Borromean windows of AABC and its parts, in Yukawa wells

Particles move in the three-dimensional continuum at zero total momentum, with H = Σkᵢpᵢ² + gΣxᵢⱼ v(rᵢⱼ), p = −i∇ and v(r) = −exp(−r)/r. Here k = ħ²/2m is 1/4 for A, 1 for B and 1/5 for C, and x is 0.4 for AA, 1 for AB, 0.36 for AC and 0 for BC. Like particles are bosons. For AAB, AAC, ABC and AABC, numbered as written, bound the critical g above which H has negative spectrum. Which can be bound while none of their parts is?

Bounds are rounded outwards (lower ones down, upper ones up), which can only narrow a proved window. The table's ratios come from the printed bounds, and are also rounded outwards.

Counting nodes at zero energy shows that p² + gv first binds at g₀ ∈ [1.6798, 1.6799]. So a pair binds at g₀(kᵢ + kⱼ)/x, which is in [2.099, 2.100] for AA, [2.099, 2.100] for AB and [2.099, 2.100] for AC.
If the kinetic energy T is at least Σaᵢⱼpᵢⱼ², with each pᵢⱼ conjugate to rᵢⱼ, then H ≥ 0 for g ≤ g₀ min(a/x). The naive shares (kᵢ + kⱼ)/(number of bodies − 1) drop each pair's overall motion, and Hall and Post's (kᵢ + kⱼ)(mᵢ + mⱼ)/Σm do not. Better still, take a simplex with squared edges Dᵢⱼ, put (Dⱼₗ − Dᵢₗ)/2Dᵢⱼ of each spectator's pₗ into pᵢⱼ, match T whenever pᵢ = −pⱼ and the rest vanish, and tune D until a is nearly proportional to x. Shares and their equations are exact rationals, used unrounded, and decimals of a/x are rounded down. In the other direction, a trial state has negative energy above g = ⟨T⟩/⟨−Σxv⟩.

AAB. For AA and AB, the naive a/x = (5/8, 5/8) gives 1.049, and Hall and Post's (10/9, 25/36) gives 1.166. Edges D₁₂ = 25 and D₁₃ = 38 give p₁₂ = (p₁ − p₂)/2 and p₁₃ = (p₁ − p₃)/2 + (13/76)p₂. Matching needs
a₁₂ + 0.2164 a₁₃ ≈ 0.5
(1/4) a₁₂ + 1.4503 a₁₃ ≈ 1.25
so T ≈ 0.3256 p₁₂² + 0.8058 (p₁₃² + p₂₃²). Now a/x ≥ (0.8140, 0.8057), and nothing binds up to 1.353. A Gaussian with ⟨r²⟩ ≈ (3.02, 4.40) has ⟨T⟩ ≤ 1.068 and ⟨Σxv⟩ ≤ −0.4865, so its energy is negative from g = 2.196.

AAC. For AA and AC, the naive a/x = (5/8, 5/8) gives 1.049, and Hall and Post's (10/13, 0.8653) gives 1.292. Edges D₁₂ = 19 and D₁₃ = 18 give p₁₂ = (p₁ − p₂)/2 and p₁₃ = (p₁ − p₃)/2 − (1/36)p₂. Matching needs
a₁₂ + 0.5571 a₁₃ ≈ 0.5
(1/4) a₁₂ + 1.2230 a₁₃ ≈ 0.45
so T ≈ 0.3329 p₁₂² + 0.2999 (p₁₃² + p₂₃²). Now a/x ≥ (0.8323, 0.8330), and nothing binds up to 1.398. A Gaussian with ⟨r²⟩ ≈ (4.18, 3.98) has ⟨T⟩ ≤ 0.5184 and ⟨Σxv⟩ ≤ −0.2296, so its energy is negative from g = 2.258.

ABC. For AB and AC, the naive a/x = (5/8, 5/8) gives 1.049, and Hall and Post's (5/8, 9/8) gives 1.049. Edges D₁₂ = 58, D₁₃ = 21 and D₂₃ = 67 give p₁₂ = (p₁ − p₂)/2 + (23/58)p₃, p₁₃ = (p₁ − p₃)/2 + (3/14)p₂ and p₂₃ = (p₂ − p₃)/2 − (37/134)p₁. Matching needs
a₁₂ + (4/49) a₁₃ + 0.6024 a₂₃ ≈ 1.25
0.0107 a₁₂ + a₁₃ + 0.0501 a₂₃ ≈ 0.45
0.8038 a₁₂ + (25/49) a₁₃ + a₂₃ ≈ 1.2
so T ≈ 1.213 p₁₂² + 0.4369 p₁₃² + 0.001928 p₂₃². Now a/x ≥ (1.213, 1.213), and nothing binds up to 2.037. A Gaussian with ⟨r²⟩ ≈ (4.39, 3.39, 6.55) has ⟨T⟩ ≤ 0.9162 and ⟨Σxv⟩ ≤ −0.2769, so its energy is negative from g = 3.309.

AABC. For AA, AB and AC, the naive a/x = (5/12, 5/12, 5/12) gives 0.699, and Hall and Post's (5/7, 0.4464, 0.8035) gives 0.749. Edges D₁₂ = 35, D₁₃ = 68, D₁₄ = 39 and D₃₄ = 81 give p₁₂ = (p₁ − p₂)/2, p₁₃ = (p₁ − p₃)/2 + (33/136)p₂ + (21/68)p₄, p₁₄ = (p₁ − p₄)/2 + (2/39)p₂ + (1/6)p₃ and p₃₄ = (p₃ − p₄)/2 − (29/162)(p₁ + p₂). Matching needs
a₁₂ + 0.1325 a₁₃ + 0.4027 a₁₄ ≈ 0.5
(1/4) a₁₂ + 1.5515 a₁₃ + 0.1244 a₁₄ + 0.4611 a₃₄ ≈ 1.25
(1/4) a₁₂ + 0.0409 a₁₃ + 1.3039 a₁₄ + 0.1030 a₃₄ ≈ 0.45
1.3084 a₁₃ + (8/9) a₁₄ + a₃₄ ≈ 1.2
so T ≈ 0.2956 p₁₂² + 0.7366 (p₁₃² + p₂₃²) + 0.2653 (p₁₄² + p₂₄²) + 0.0003647 p₃₄². Now a/x ≥ (0.7389, 0.7366, 0.7369), and nothing binds up to 1.237. A Gaussian with ⟨r²⟩ ≈ (2.88, 5.00, 3.36, 6.27) has ⟨T⟩ ≤ 1.251 and ⟨Σxv⟩ ≤ −0.6222, so its energy is negative from g = 2.011.

Sums of correlated Gaussians (their number and time in brackets) give upper bounds. A cluster also has negative spectrum once any part of it does, which gives the better upper bound 2.100 for ABC (from AB). The last column is the critical g relative to the g at which one of the cluster's pairs first binds, so it is at most 1.
cluster | critical g ≥ | ≤, small basis | ≤, large basis | ratio
AAB | 1.353 | 1.678 (8, 0.1 s) | 1.654 (32, 1.0 s) | [0.644, 0.788]
AAC | 1.398 | 1.728 (8, 0.1 s) | 1.700 (32, 1.3 s) | [0.665, 0.810]
ABC | 2.037 | 2.131 (8, 0.2 s) | 2.106 (32, 0.6 s) | [0.970, 1.000]
AABC | 1.237 | 1.595 (10, 0.2 s) | 1.559 (48, 4.9 s) | [0.589, 0.743]
AAB is bound with no bound part for 1.654 < g ≤ 2.099. AAC is bound with no bound part for 1.700 < g ≤ 2.099. For ABC no window below the pair's 2.099 is proved. AABC has negative spectrum before any pair does, but AAB is only excluded up to 1.353, so which of them binds first is undecided.